Ground-state bootstrap of coupled anharmonic modes

On the whole of ℝ², with ħ = 1, H = ½(p_x² + p_y²) + V and
  V = 0.5x² + 0.5x⁴ + 0.5y² + 0.25y⁴ + 0.5x²y² − 0.1x³ − 0.5y³.
Bound the ground energy E₀ on both sides.

Bounds, including derived ones, are rounded outwards (lower ones down, upper ones up). Widths and growth factors come from the printed numbers, and keep two significant digits.

The partial derivatives of V are
  V_x = 2x³ + xy² − 0.3x² + x
  V_y = x²y + y³ − 1.5y² + y
Stationarity, ⟨[H, O]⟩ = 0, gives
  O = xp_x: ⟨p_x²⟩ = 2⟨x⁴⟩ + ⟨x²y²⟩ − 0.3⟨x³⟩ + ⟨x²⟩
  O = yp_y: ⟨p_y²⟩ = ⟨x²y²⟩ + ⟨y⁴⟩ − 1.5⟨y³⟩ + ⟨y²⟩
  O = p_x: 2⟨x³⟩ + ⟨xy²⟩ − 0.3⟨x²⟩ + ⟨x⟩ = 0
  O = p_y: ⟨x²y⟩ + ⟨y³⟩ − 1.5⟨y²⟩ + ⟨y⟩ = 0
So E₀ = ⟨ε⟩, with ε = 1.5x⁴ + 1.5x²y² + 0.75y⁴ − 0.25x³ − 1.25y³ + x² + y².

Every state has ⟨O†O⟩ ≥ 0, and the ground state also has ⟨O†[H, O]⟩ ≥ 0, as O cannot lower its energy. For O = ∂_x + W, with a polynomial W, these are ⟨P⟩ ≥ 0 and ⟨N⟩ ≥ 0, where
  P = xV_x + W² − W_x, N = ½V_xx − 2WV_x + 0.5|∇W|², and likewise in the other variables.

From below:
  O = ∂_x + 1.4x: P₁ = 2x⁴ + x²y² − 0.3x³ + 2.96x² − 1.4
  O = ∂_y − 0.3 + 1.1y + 0.2x² − 0.2y²: P₂ = 0.04x⁴ + 0.92x²y² + 1.04y⁴ + 0.44x²y − 1.94y³ − 0.12x² + 2.33y² − 0.26y − 1.01
  ε − 0.5P₁ − 0.5P₂ = 0.48x⁴ + 0.54x²y² + 0.23y⁴ − 0.1x³ − 0.22x²y − 0.28y³ − 0.42x² − 0.165y² + 0.13y + 1.205
This equals 1.07 + vᵀGv, where the positive pivots of G's Gaussian elimination show that it is a sum of squares:
  v = (y², x², y, x, 1), G = [0.23, 0.27, −0.14, 0, −0.15; 0.27, 0.48, −0.11, −0.05, −0.23; −0.14, −0.11, 0.135, 0, 0.065; 0, −0.05, 0, 0.04, 0; −0.15, −0.23, 0.065, 0, 0.135], pivots ≈ 0.23, 0.16, 0.032, 0.016, 0.0079
Hence E₀ ≥ 1.07.

From above:
  O = ∂_x + 2.1x: N₃ = −8.4x⁴ − 4.2x²y² + 1.26x³ − 1.2x² + 0.5y² − 0.3x + 2.705
  O = ∂_y + 1.7y: N₄ = −3.4x²y² − 3.4y⁴ + 5.1y³ + 0.5x² − 1.9y² − 1.5y + 1.945
  −ε − 0.25N₃ − 0.3N₄ − 0.01V_x − 0.15V_y = 0.6x⁴ + 0.57x²y² + 0.27y⁴ − 0.085x³ − 0.15x²y − 0.01xy² − 0.43y³ − 0.847x² − 0.33y² + 0.065x + 0.3y − 1.25975
This equals −1.65 + vᵀGv:
  v = (y², xy, x², y, x, 1), G = [0.27, 0, 0.251, −0.215, −0.0133, −0.273; 0, 0.068, 0, 0.0083, 0.0059, −0.0008; 0.251, 0, 0.6, −0.0809, −0.0425, −0.438; −0.215, 0.0083, −0.0809, 0.216, 0.0008, 0.15; −0.0133, 0.0059, −0.0425, 0.0008, 0.029, 0.0325; −0.273, −0.0008, −0.438, 0.15, 0.0325, 0.39025], pivots ≈ 0.27, 0.068, 0.37, 0.0052, 0.025, 0.010
Hence E₀ ≤ 1.65.

Give weight 1 to x and y and weight 2 to each momentum. Both conditions, for all O up to a total weight, and stationarity, for products of two such O, form a semidefinite program in the moments. Its least and greatest ⟨H⟩ bound E₀, and its duals are checked exactly. The width between the bounds is relative to the zero-point energy, E₀ − min V ≈ 1.30.

constraints | free moments | lower | upper | width | seconds
⟨V⟩ with position moments only | 14 | −0.0001 | none | — | 0.02
weight 2, without ⟨O†[H, O]⟩ ≥ 0 | 11 | 1.13 | none | — | 0.03
weight 2 (8 operators) | 17 | 1.13 | 1.60 | 0.36 | 0.04
weight 3 (16 operators) | 35 | 1.2937 | 1.312 | 0.014 | 0.1
weight 4 (30 operators) | 52 | 1.2954162 | 1.29562 | 1.6×10⁻⁴ | 0.6
weight 5 (50 operators) | 85 | 1.29542236 | 1.29542251 | 1.2×10⁻⁷ | 3

Trial states give E₀ ≤ 1.2977 (Hartree product) and E₀ ≤ 1.29542238 (44 oscillator states a variable). The bootstrap's upper bound passes the first at weight 4.

With constraints left out at weight 4, each bound's distance from the opposite end of the best interval, [1.29542236, 1.29542238], grows by the factor in brackets:

restriction | lower | upper
momenta appear in no product | 1.2903 (×830) | 1.57 (×1400)
no product of two momenta | 1.295371 (×8.3) | 1.29570 (×1.4)
⟨O†O⟩ only without momenta | 1.17 (×20000) | 1.328 (×160)
no O of weight 4 acts on x | 1.29483 (×96) | 1.3054 (×50)
no O of weight 4 acts on y | 1.2943 (×180) | 1.3046 (×46)

The same constraints bound other means. The further columns are uncertified.

mean of | certified at weight 4 | a loose optimum at weight 2, without ⟨O†[H, O]⟩ ≥ 0 | Hartree product state
x | [0.02652, 0.02664] | 0.029 | 0.026
y | [0.26240, 0.26272] | 0.29 | 0.26
x² | [0.28906, 0.28931] | 0.34 | 0.29
y² | [0.45291, 0.45354] | 0.55 | 0.45
xy | [0.00580, 0.00595] | 0.0064 | 0.0068
x⁴ | [0.23569, 0.23591] | 0.11 | 0.23
p_x² | [0.87562, 0.87589] | 0.74 | 0.88

The covariance of x and y is in [−0.00120, −0.00100], so they are anticorrelated. The variance of y is at least 0.383, so the dipole sum rule makes its polarizability at least 4 × 0.383² ≥ 0.586. The harmonic approximation min V + ½Σω, with min V ≈ 0 and ω ≈ 1, 1, gives 1, which is provably too low.